Order of two Bloch levels at X in a simple cubic lattice with space group Pm3̄n

A particle in the infinite continuum has H = −∇² + V, with

V = 0.8 C₁
C₁ = cos 2x cos y − cos 2x cos z + cyclic

Lengths are in units of a/2π and energies of (2πħ/a)²/2m, for a cube of side a. Reciprocal vectors G = (h, j, l) have integer entries, and |G|² = h² + j² + l².

At Bloch vector k = (1/2, 0, 0), sector A is even under (x, y, z) → (x, −y, z), and odd under (−x, y, z) and (x, −y, −z). Sector B is even under (x, y, −z), and odd under (−x, y, z) and (x, −y, z). Bound their lowest levels, E_A and E_B, and Δ = E_B − E_A. “+ cyclic” adds the two images, under x → y → z → x, of all the terms before it in its sum.

Bounds are rounded outwards (lower ones down, upper ones up), and each term in a sum's upper bound is rounded up. Percentages, and bounds on Δ for this V, come from the printed numbers.

Term by term V ≥ −(0.8×6) = −4.8, and subdividing the cell proves V ≥ v = −3.21.

Sector A has symmetrized waves of kinetic energy 1.25, 2.25, 3.25, …, of which 13 are needed.

function | kinetic energy t | mean square
f₁ = sin(x/2) sin z | 1.25 | 1/4
f₂ = sin(x/2) cos y sin z | 2.25 | 1/8
f₃ = sin(3x/2) sin z | 3.25 | 1/4
f₄ = sin(3x/2) cos y sin z | 4.25 | 1/8
f₅ = sin(x/2) cos 2y sin z | 5.25 | 1/8
f₆ = sin(3x/2) sin 2z | 6.25 | 1/4
f₇ = sin(3x/2) cos 2y sin z | 7.25 | 1/8
f₈ = sin(5x/2) cos y sin z | 8.25 | 1/8
f₉ = sin(x/2) cos 2y sin 2z | 8.25 | 1/8
f₁₀ = sin(x/2) sin 3z | 9.25 | 1/4
f₁₁ = sin(5x/2) sin 2z | 10.25 | 1/4
f₁₂ = sin(x/2) cos y sin 3z | 10.25 | 1/8
f₁₃ = sin(3x/2) sin 3z | 11.25 | 1/4

C₁f₁ = (1/4) f₁ + (1/2) f₂ − (1/4) f₃ − (1/2) f₄ + (1/2) f₅ + (1/4) f₆ − (1/2) f₇ + (1/2) f₈ + (1/2) f₉ − (1/4) f₁₀ − (1/4) f₁₁ − (1/2) f₁₂ + (1/4) f₁₃
Vf₁ = 0.2 f₁ + 0.4 f₂ − 0.2 f₃ − 0.4 f₄ + 0.4 f₅ + 0.2 f₆ − 0.4 f₇ + 0.4 f₈ + 0.4 f₉ − 0.2 f₁₀ − 0.2 f₁₁ − 0.4 f₁₂ + 0.2 f₁₃

So f₁ has energy θ = 1.25 + 0.2 = 1.45, and squared couplings (after normalization) w₂ = 0.4²/2 = 0.08, w₃ = 0.2² = 0.04, w₄ = 0.4²/2 = 0.08, w₅ = 0.4²/2 = 0.08, w₆ = 0.2² = 0.04, w₇ = 0.4²/2 = 0.08, w₈ = 0.4²/2 = 0.08, w₉ = 0.4²/2 = 0.08, w₁₀ = 0.2² = 0.04, w₁₁ = 0.2² = 0.04, w₁₂ = 0.4²/2 = 0.08 and w₁₃ = 0.2² = 0.04. Orthogonal to f₁, H ≥ t + v ≥ 2.25 − 3.21 = −0.96. By the Schur complement, any E below −0.96 with Σ w/(t + v − E) ≤ θ − E is a lower bound. At E = −1 the sum is 0.08/0.04 + 0.04/1.04 + 0.08/2.04 + 0.08/3.04 + 0.04/4.04 + 0.08/5.04 + 0.16/6.04 + 0.04/7.04 + 0.12/8.04 + 0.04/9.04 ≤ 2.000 + 0.039 + 0.040 + 0.027 + 0.010 + 0.016 + 0.027 + 0.006 + 0.015 + 0.005 = 2.185, and θ − E = 2.45, so E_A ≥ −1. Temple's inequality gives nothing from f₁, since −0.96, the bound on the sector's second level, doesn't exceed θ. V averages 0.4 in f₂, so f₁ + u f₂ has energy (1.45 + 0.4 u + 1.325 u²)/(1 + 0.5 u²), and u = −0.32 gives E_A ≤ 1.39.

Sector B starts at t = 1.25, 2.25, 3.25, …, of which 13 are needed.

function | t | mean square
g₁ = sin(x/2) sin y | 1.25 | 1/4
g₂ = sin(x/2) sin y cos z | 2.25 | 1/8
g₃ = sin(3x/2) sin y | 3.25 | 1/4
g₄ = sin(3x/2) sin y cos z | 4.25 | 1/8
g₅ = sin(x/2) sin y cos 2z | 5.25 | 1/8
g₆ = sin(3x/2) sin 2y | 6.25 | 1/4
g₇ = sin(3x/2) sin y cos 2z | 7.25 | 1/8
g₈ = sin(5x/2) sin y cos z | 8.25 | 1/8
g₉ = sin(x/2) sin 2y cos 2z | 8.25 | 1/8
g₁₀ = sin(x/2) sin 3y | 9.25 | 1/4
g₁₁ = sin(5x/2) sin 2y | 10.25 | 1/4
g₁₂ = sin(x/2) sin 3y cos z | 10.25 | 1/8
g₁₃ = sin(3x/2) sin 3y | 11.25 | 1/4

C₁g₁ = −(1/4) g₁ − (1/2) g₂ + (1/4) g₃ + (1/2) g₄ − (1/2) g₅ − (1/4) g₆ + (1/2) g₇ − (1/2) g₈ − (1/2) g₉ + (1/4) g₁₀ + (1/4) g₁₁ + (1/2) g₁₂ − (1/4) g₁₃
Vg₁ = −0.2 g₁ − 0.4 g₂ + 0.2 g₃ + 0.4 g₄ − 0.4 g₅ − 0.2 g₆ + 0.4 g₇ − 0.4 g₈ − 0.4 g₉ + 0.2 g₁₀ + 0.2 g₁₁ + 0.4 g₁₂ − 0.2 g₁₃

Here θ = 1.25 − 0.2 = 1.05, and w₂ = 0.4²/2 = 0.08, w₃ = 0.2² = 0.04, w₄ = 0.4²/2 = 0.08, w₅ = 0.4²/2 = 0.08, w₆ = 0.2² = 0.04, w₇ = 0.4²/2 = 0.08, w₈ = 0.4²/2 = 0.08, w₉ = 0.4²/2 = 0.08, w₁₀ = 0.2² = 0.04, w₁₁ = 0.2² = 0.04, w₁₂ = 0.4²/2 = 0.08 and w₁₃ = 0.2² = 0.04. E must stay below 2.25 − 3.21 = −0.96. At E = −1.01 the sum is 0.08/0.05 + 0.04/1.05 + 0.08/2.05 + 0.08/3.05 + 0.04/4.05 + 0.08/5.05 + 0.16/6.05 + 0.04/7.05 + 0.12/8.05 + 0.04/9.05 ≤ 1.600 + 0.039 + 0.040 + 0.027 + 0.010 + 0.016 + 0.027 + 0.006 + 0.015 + 0.005 = 1.785, and θ − E = 2.06, so E_B ≥ −1.01. Temple fails, as −0.96 ≤ θ. V averages −0.4 in g₂, so g₁ + u g₂ has energy (1.05 − 0.4 u + 0.925 u²)/(1 + 0.5 u²), and u = 0.45 gives E_B ≤ 0.97.

So far −2.4 ≤ Δ ≤ 1.97, which leaves the order open. Now let P project on a sector's n functions of least kinetic energy, listed above or not. Ritz's upper bound ignores the rest. Schur's lower bound keeps the couplings to them, but lowers V to −3.21 among them. Aronszajn's lowers W = V + 3.21 ≥ 0 to WP(PWP)⁻¹PW, and also bounds the second level, which Temple's inequality needs.

sector | n | Ritz (upper) | Schur | Aronszajn | Temple | (upper − best lower)/splitting | time
A | 1 | 1.45 | −1.00 | −0.97 | no bound | 431% | 4 ms
A | 3 | 1.38 | 0.80 | 0.89 | no bound | 87% | 5 ms
A | 7 | 1.355 | 1.249 | 1.255 | 0.976 | 18% | 4 ms
A | 18 | 1.3016 | 1.2936 | 1.2938 | 1.2469 | 1.4% | 7 ms
A | 41 | 1.29628 | 1.29589 | 1.29590 | 1.29075 | 0.068% | 8 ms
A | 93 | 1.2959550 | 1.2959533 | 1.2959533 | 1.2959119 | 0.00030% | 22 ms
B | 1 | 1.05 | −1.01 | −0.98 | no bound | 361% | 3 ms
B | 3 | 0.93 | 0.36 | 0.46 | −7.74 | 84% | 3 ms
B | 7 | 0.84 | 0.66 | 0.68 | −0.01 | 28% | 4 ms
B | 18 | 0.750 | 0.728 | 0.730 | 0.585 | 3.6% | 6 ms
B | 41 | 0.73466 | 0.73404 | 0.73406 | 0.72446 | 0.11% | 10 ms
B | 93 | 0.7341378 | 0.7341332 | 0.7341333 | 0.7340075 | 0.00080% | 23 ms

Hence −0.5618217 ≤ Δ ≤ −0.5618155, and B is lower. Among all the levels at this k (uncertified), E_A is shared by bands 9 and 10 and E_B is shared by bands 5 and 6.

First-order perturbation theory gives Δ = −0.4. Second order gives 1.45 − 0.08/1 − 0.04/2 − 0.08/3 − 0.08/4 − 0.04/5 − 0.08/6 − 0.16/7 − 0.04/8 − 0.12/9 − 0.04/10 ≈ 1.2368 for A, which is provably too low, by about 11% of |Δ|. For B it gives 1.05 − 0.08/1 − 0.04/2 − 0.08/3 − 0.08/4 − 0.04/5 − 0.08/6 − 0.16/7 − 0.04/8 − 0.12/9 − 0.04/10 ≈ 0.8368, which is provably too high, by about 18% of |Δ|.

With λV in place of V, second order predicts Δ ≈ −0.4 λ.

λ | predicted | certified Δ
−1 | 0.400 | [0.561, 0.562]
0.25 | −0.100 | [−0.103, −0.102]
0.5 | −0.200 | [−0.222, −0.221]
1 | −0.400 | [−0.562, −0.561]
2 | −0.800 | [−1.65, −1.64]
4 | −1.60 | [−4.08, −4.07]